Frustrating spins 1 on a bow tie

All 5 sites have spin s = 1. H = Σ J Sᵢ·Sⱼ over 6 bonds:
J = 1 on 1–3, 1–5, 2–3, 4–5
J = x on 1–2, 1–4
As x rises from 0, bound the first point x* at which the ground state's total spin changes.

Bounds are rounded outwards (lower ones down, upper ones up), and the intercepts and slopes of the states' lines are rounded up. Percentages come from the printed bounds.

Write H = A + xB. For x ≤ 0, Lieb–Mattis applies to the sublattices {1,2,4} and {3,5}, of spins 3×1 = 3 and 2×1 = 2, so S = 1. Let E be the lowest energy with S = 1, and F that of the other 5 sectors. Certified diagonalization (<0.1 s) gives, at x = 0:
S | multiplets | energy ≥ | slope ⟨B⟩ ≤
0 | 6 | −5.284 | 0.719
1 | 15 | −5.831 | 1.811
2 | 15 | −4.406 | 1.760
3 | 10 | −2.375 | 1.603
4 | 4 | 0.381 | 1.619
The one sector left out has energy ≥ 3.999.

Split B into solvable pieces, with S(…) summing spins:
  S₁·S(2,4) ≥ −1×(2 + 1) = −3
So B ≥ −3. By Weyl, F ≥ −5.284 − 3x while E's state at x = 0 gives E ≤ −5.83 + 1.811x, so x* ≥ 0.546/4.811 ≥ 0.113.

E and F are concave, so they lie above their chords and below their states' lines ⟨A⟩ + x⟨B⟩. The spin holds while one of E's lines is under F's chords, and has changed once one of F's lines is under E's chords. A coarse scan first finds the spin changed at x = 0.5, so start there.
x = 0.5: E ≥ −4.972 with line −5.726 + 1.51x, and F ≥ −4.973 (S = 0) with line −5.208 + 0.472x.
  −5.726 + 1.51x minus F's chord is −0.442 at 0 and 0.002 at 0.5, so x* ≥ 0.5×0.442/0.444 ≥ 0.49.
x = 0.2: E ≥ −5.473 with line −5.824 + 1.76x, and F ≥ −5.146 (S = 0) with line −5.276 + 0.656x. That moves neither bound at this precision.
x = 0.4: E ≥ −5.131 with line −5.789 + 1.648x, and F ≥ −5.024 (S = 0) with line −5.244 + 0.553x. That moves neither bound at this precision.
x = 0.45: E ≥ −5.05 with line −5.765 + 1.592x, and F ≥ −4.998 (S = 0) with line −5.229 + 0.516x. That moves neither bound at this precision.
x = 0.48: E ≥ −5.0021 with line −5.7442 + 1.5463x, and F ≥ −4.9821 (S = 0) with line −5.2173 + 0.4902x.
  −5.7442 + 1.5463x minus F's chord is −0.019876 at 0.48 and 0.00195 at 0.5, so x* ≥ 0.48 + 0.02×0.019876/0.021826 ≥ 0.4982.
  −5.2173 + 0.4902x minus E's chord is 0.020096 at 0.48 and −0.0002 at 0.5, so x* ≤ 0.48 + 0.02×0.020096/0.020296 ≤ 0.4999.
x = 0.499: E ≥ −4.9731 with line −5.7271 + 1.5113x, and F ≥ −4.9729 (S = 0) with line −5.2087 + 0.4726x.
  [0.48, 0.499] is safe: at worst, at 0.499, −4.97296 < −4.97290.
  −5.7271 + 1.5113x minus F's chord is −0.0000613 at 0.499 and 0.00155 at 0.5, so x* ≥ 0.499 + 0.001×0.0000613/0.0016113 ≥ 0.4990.
  −5.2087 + 0.4726x minus E's chord is 0.0002274 at 0.499 and −0.0004 at 0.5, so x* ≤ 0.499 + 0.001×0.0002274/0.0006274 ≤ 0.4994.

So 0.4990 ≤ x* ≤ 0.4994. The width is 0.080% of the lower end, and Weyl's bound reached 23% of that end. To first order in x, S = 0 would cross at (−5.284 + 5.831)/(1.811 − 0.719) ≈ 0.501. Classical spins start to cant near 0.500. Further diagonalization finds a ground state with S = 0 at x = 0.501; S = 0 or 1 (tied to rounding) at x = 1; S = 1 at x = 1.5, 2, 3, 5 and 10.